Exactly solvable pieces for the spin-3/2 Heisenberg model on a modulated simple cubic lattice, J = (1, 2/3, 3/4)

Spins 3/2 sit on an infinite simple cubic lattice with a periodic pattern of couplings. Its 3D cell has two sites (A1, A2), and A2(1,0,0) is A2 shifted by (1,0,0) cells. Each cell's six bonds form three symmetry classes:
class 1, J₁ = 1: A1–A2, A1–A2(1,0,0) (making chains)
class 2, J₂ = 2/3: A1–A2(0,−1,−1), A1–A2(1,−1,−1) (making chains)
class 3, J₃ = 3/4: A1–A2(0,0,−1), A1–A2(1,−1,0) (making chains)
H = Σ J Sᵢ·Sⱼ counts each bond once, with ħ = 1. Bound the ground-state energy per site, e.

Decimal bounds are rounded outwards (lower ones down, upper ones up). Gaps and percentages come from the printed numbers.

Let cₖ be the mean of ⟨S·S⟩ over class k. The classes have 1, 1 and 1 bonds per site, so e = c₁ + (2/3)c₂ + (3/4)c₃. An operator inequality on a small piece, averaged over its symmetry copies, constrains c₁, c₂ and c₃ in any state. Minimizing e under such constraints gives a lower bound. A piece's sites are numbered as listed, and a sum of spins shares its letter with its quantum number.

Single bonds allow −15/4 ≤ c₁, c₂, c₃ ≤ 9/4, so e ≥ −145/16, with the optimum c = (−15/4, −15/4, −15/4).

Stars.
(a) On the four-arm star {A1, A2, A2(1,0,0), A2(0,0,−1), A2(1,−1,0)}, K = S₂+S₃+S₄+S₅ and T = S₁+K give S₁·K = (1/2)T(T+1) − (1/2)K(K+1) − 15/8, with minimum −21/2 at (K, T) = (6, 9/2) (next −9 at (5, 7/2), then −15/2 at (4, 5/2)). Its bonds 1–2, 1–3 (class 1) and 1–4, 1–5 (class 3) give 2c₁ + 2c₃ ≥ −21/2, which the last optimum's −15 violates.
(b) The four-arm star {A1, A2, A2(1,0,0), A2(0,−1,−1), A2(1,−1,−1)} has the levels of (a). Its bonds 1–2, 1–3 (class 1) and 1–4, 1–5 (class 2) give 2c₁ + 2c₂ ≥ −21/2, which the last optimum's −15 violates.
(c) On the six-arm star {A1, A2, A2(1,0,0), A2(0,0,−1), A2(1,−1,0), A2(0,−1,−1), A2(1,−1,−1)}, K = S₂+…+S₇ and T = S₁+K give S₁·K = (1/2)T(T+1) − (1/2)K(K+1) − 15/8, with minimum −15 at (K, T) = (9, 15/2) (next −27/2 at (8, 13/2), then −12 at (7, 11/2)). Its bonds 1–2, 1–3 (class 1), 1–6, 1–7 (class 2) and 1–4, 1–5 (class 3) give 2c₁ + 2c₂ + 2c₃ ≥ −15, which the last optimum's −45/2 violates.
By (a), (b) and (c), e = (1/6)(2c₁ + 2c₃) + (1/8)(2c₁ + 2c₂) + (5/24)(2c₁ + 2c₂ + 2c₃) ≥ −7/4 − 21/16 − 25/8 = −99/16, now at c = (−3, −9/4, −9/4).

Complete multipartite pieces.
(d) On the square {A1, A1(1,0,0), A2(1,0,0), A2(1,−1,−1)} (opposite corners first), K = S₁+S₂, L = S₃+S₄ and T = K+L give K·L = (1/2)T(T+1) − (1/2)L(L+1) − (1/2)K(K+1), with minimum −12 at (K, L, T) = (3, 3, 0) (next −11 at (3, 3, 1)). Its bonds 1–3, 2–3 (class 1) and 1–4, 2–4 (class 2) give 2c₁ + 2c₂ ≥ −12, which the last optimum's −21/2 satisfies.
They gain nothing, as c = (−3, −9/4, −9/4) still satisfies both inequalities kept for these pieces. The other is c₁ + c₂ + 2c₃ ≥ −12, from equal weights on the square {A1, A1(0,1,0), A2(1,0,0), A2(0,0,−1)} (opposite corners first).

Trial states give upper bounds.
Put A2 down and A1 up in every cell. Then 2 of 2, 2 of 2 and 2 of 2 bonds are antiparallel, so c = (−9/4, −9/4, −9/4) and e ≤ −87/16 = −5.4375.
On each antiparallel bond, with i up and j down, now apply exp(−2iθ SˣᵢSʸⱼ), and write s = sin θ, u = cos θ. These gates commute, and a partner of spin S shortens a site's mean spin by u^(2S). Summing 2S over a site's partners gives m = 18. With g = uᵐ⁻¹, a gated bond's ⟨S·S⟩ is multiplied by gᵢgⱼ + s(gᵢ + gⱼ):
  c₁ = −(9/4)u³⁴ − (9/2)su¹⁷
  c₂ = −(9/4)u³⁴ − (9/2)su¹⁷
  c₃ = −(9/4)u³⁴ − (9/2)su¹⁷
At s = 0.06, c ≈ (−2.37804, −2.37804, −2.37804) and e ≤ −5.7469.

Each row keeps the pieces above it, except in the last column. Gaps run from the exact fractions above to the −5.7469 of the gated state, relative to its magnitude.
pieces added | inequalities kept for these pieces (the strongest for each left side) | e ≥ | gap | e ≥ from these and single bonds
single bonds | 6 | −9.0625 | 58% | −9.0625
stars | 16 | −6.1875 | 7.7% | −6.1875
complete multipartite pieces | 2 | −6.1875 | 7.7% | −7.5000
The last column also rests on:
  for complete multipartite pieces, e = (1/3)c₁ + (7/48)(2c₁ + 2c₂) + (3/8)(c₁ + c₂ + 2c₃) ≥ −5/4 − 7/4 − 9/2 = −15/2
Of the inequalities kept in all rows together, 13 aren't printed above, as no bound in the table needs them.

So −6.1875 ≤ e ≤ −5.7469. The gated state leaves slack 0.9878 in (a), 0.9878 in (b) and 0.7318 in (c). Multiplied by 1/6, 1/8 and 5/24, that is 37%, 28% and 35% of the gap of 0.4406. With e ≤ −5.7469, single bonds and the lettered inequalities force c₁ ≤ −1.303; −3.572 ≤ c₂ ≤ −1.307; c₃ ≤ −1.329.

Varying J₂ alone also uses:
  2c₁ + c₃ ≥ −33/4, from equal weights on the three-arm star {A1, A2, A2(1,0,0), A2(0,0,−1)}
  2c₂ + c₃ ≥ −33/4, from equal weights on the three-arm star {A1, A2(0,0,−1), A2(0,−1,−1), A2(1,−1,−1)}
The bound is then a broken line:
J₂ | optimal c | e ≥
0 to 1 | (−3, −9/4, −9/4) | −75/16 − (9/4)J₂
1 to 2 | (−9/4, −3, −9/4) | −63/16 − 3J₂